Zero-point energy of ⁸⁵Rb⁹Be from local energies

The ²Σ⁺ state of ⁸⁵Rb⁹Be, not rotating and with electron spin ignored, is modelled in cm⁻¹ on the whole line by

H = −2.979 d²/dx² + V, V = 1459y² + 130y³ + 30y⁴, y = 1 − e⁻ˣ < 1.

Here x = 1.2(r − 3.644) for a bond length r in Å, and the reduced mass 8.1474 u gives the kinetic coefficient K = 2.979. V was fitted to B3LYP/def2-TZVPP energies from 3.21 to 4.54 Å (rms error 0.7 cm⁻¹ about its unrounded minimum) and made to keep a single well outside that range; the rounded numbers define H.

Enclose the lowest eigenvalue E₀, and test the spectroscopic formulas for ⁸⁵Rb⁹Be against it. All claims are about this model, not about experiment.

Bounds, including any figure marked "at least", are rounded outwards (lower ones down, upper ones up). Slacks and percentages come from the printed numbers.

Expanding, V = 1459(x² − 0.9109x³ + 0.4702x⁴ + …). Perturbation theory then gives levels Y₀₀ + ωₑ(v + ½) − ωₑxₑ(v + ½)², with ωₑ = 2√(2.979·1459) = 131.853874, ωₑxₑ = 2.533311 and Dunham's constant Y₀₀ = −0.015383.

A Morse curve D(y − η)² has levels (2v + 1)√(KD)(1 − η) − K(v + ½)². With D = 1322.2 and η = −0.0034, V minus that curve is about −0.01528 − 8.991y + 136.8y² + 130y³ + 30y⁴, which is at least −0.159 (lowest at y = 0.031). So

E₀ ≥ √(2.979·1322.2)·1.0034 − 2.979/4 − 0.159 ≥ 62.06.

For A = d/dx + W(y), H = K A†A + U with U = V − KW² + K(1 − y)dW/dy, so E₀ ≥ min U. A linear W repeats the Morse comparison. A term wy² in W would cancel the 130y³ at w ≈ 0.987, and keeps U bounded below for |w| < √(30/2.979) = 3.17. Take

W = −0.45544 + 22.116y + 0.984y²,
U ≈ 65.2656 − 0.008871y − 1.273y² + 0.3411y³ + 27.12y⁴.

U has minima 65.2508 at y = −0.156 and 65.2505 at y = 0.150, so E₀ ≥ 65.250. That removes 99% of the Morse bound's slack. It is still 0.028 under the best upper bound below, 65.2780550. In an uncertified grid solution the discarded K⟨A†A⟩ accounts for 3.5×10⁻⁵ cm⁻¹, and the rest is the mean of U above the bound.

From above, take φ = exp(−21.67x − 22.1e⁻ˣ). Integrating by parts, 44.2⟨yⁿ⁺¹⟩ = (0.86 − n)⟨yⁿ⟩ + n⟨yⁿ⁻¹⟩, so ⟨y⟩ = 0.01946, ⟨y²⟩ = 0.02256281, ⟨y³⟩ = 0.0002985 and ⟨y⁴⟩ = 0.001517. The kinetic energy is 2.979·21.67/2, and

E₀ ≤ ⟨H⟩ ≈ 32.27747 + 32.91913 + 0.03880 + 0.04551, at most 65.2810.

The local energy Hφ/φ ≈ 65.285 − 9.217y + 4.027y² + 130y³ + 30y⁴ has variance σ² = 1.0967. Also V ≥ 1330(y + 0.01)² − 1.4, which puts E₁ above 182.6. Temple's inequality, E₀ ≥ ⟨H⟩ − σ²/(E₁ − ⟨H⟩), then lowers ⟨H⟩ by 1.0967/(182.6 − 65.2810) ≈ 0.00935, to E₀ ≥ 65.2715.

Now multiply φ by a polynomial F(y). Any positive ψ gives Barta's bound E₀ ≥ min Hψ/ψ, which is the factorization with W = −ψ′/ψ; a linear program chooses F for it. Temple's bound uses the F of lowest energy (Ritz's). Each slack is the distance below 65.2780550, relative to the anharmonic shift |E₀ − ωₑ/2| = 0.649.

degree ≤ | Barta | slack | Temple | slack | Ritz (upper) | time
0 | −978.39 | 161000% | 65.2715 | 1.0% | 65.2810 | 200 ms
2 | 53.99 | 1740% | 65.2718 | 0.96% | 65.2809 | 400 ms
4 | 65.12 | 24% | 65.27795 | 0.016% | 65.278076 | 400 ms
6 | 65.2704 | 1.2% | 65.2780544 | 9.2×10⁻⁵% | 65.2780550 | 700 ms
8 | 65.27760 | 0.070% | 65.2780549 | 1.5×10⁻⁵% | 65.2780550 | 1.4 s

Barta's certificate for degree ≤ 6 is F = 1 + 0.025853y + 0.00418y² − 0.3245y³ − 0.3056y⁴ − 0.214y⁵. Its local energy dips to 65.27047 at y = −0.324, 65.27046 at y = −0.032 and 65.27049 at y = 0.212, while φ has an rms width of 0.15 in y. Sturm's theorem shows that neither F nor (H − 65.2704)(Fφ)/φ has a root with y ≤ 1.

Barta's bound passes Temple's for φ alone at degree 8. For ⁸⁵Rb⁹Be the best enclosure is 65.2780549 ≤ E₀ ≤ 65.2780550 cm⁻¹. Hence ωₑ/2 = 65.927 is too high by at least 0.64, ωₑ/2 − ωₑxₑ/4 = 65.2936 is too high by at least 0.015 and ωₑ/2 − ωₑxₑ/4 + Y₀₀ = 65.278226 is too high by at least 0.00017.

Gaps and ratios use the printed bounds unless stated. Intermediate decimals and uncertified values are each rounded from full precision. The final lower bound is the table's at degree 8, and the worked certificates are lower rungs.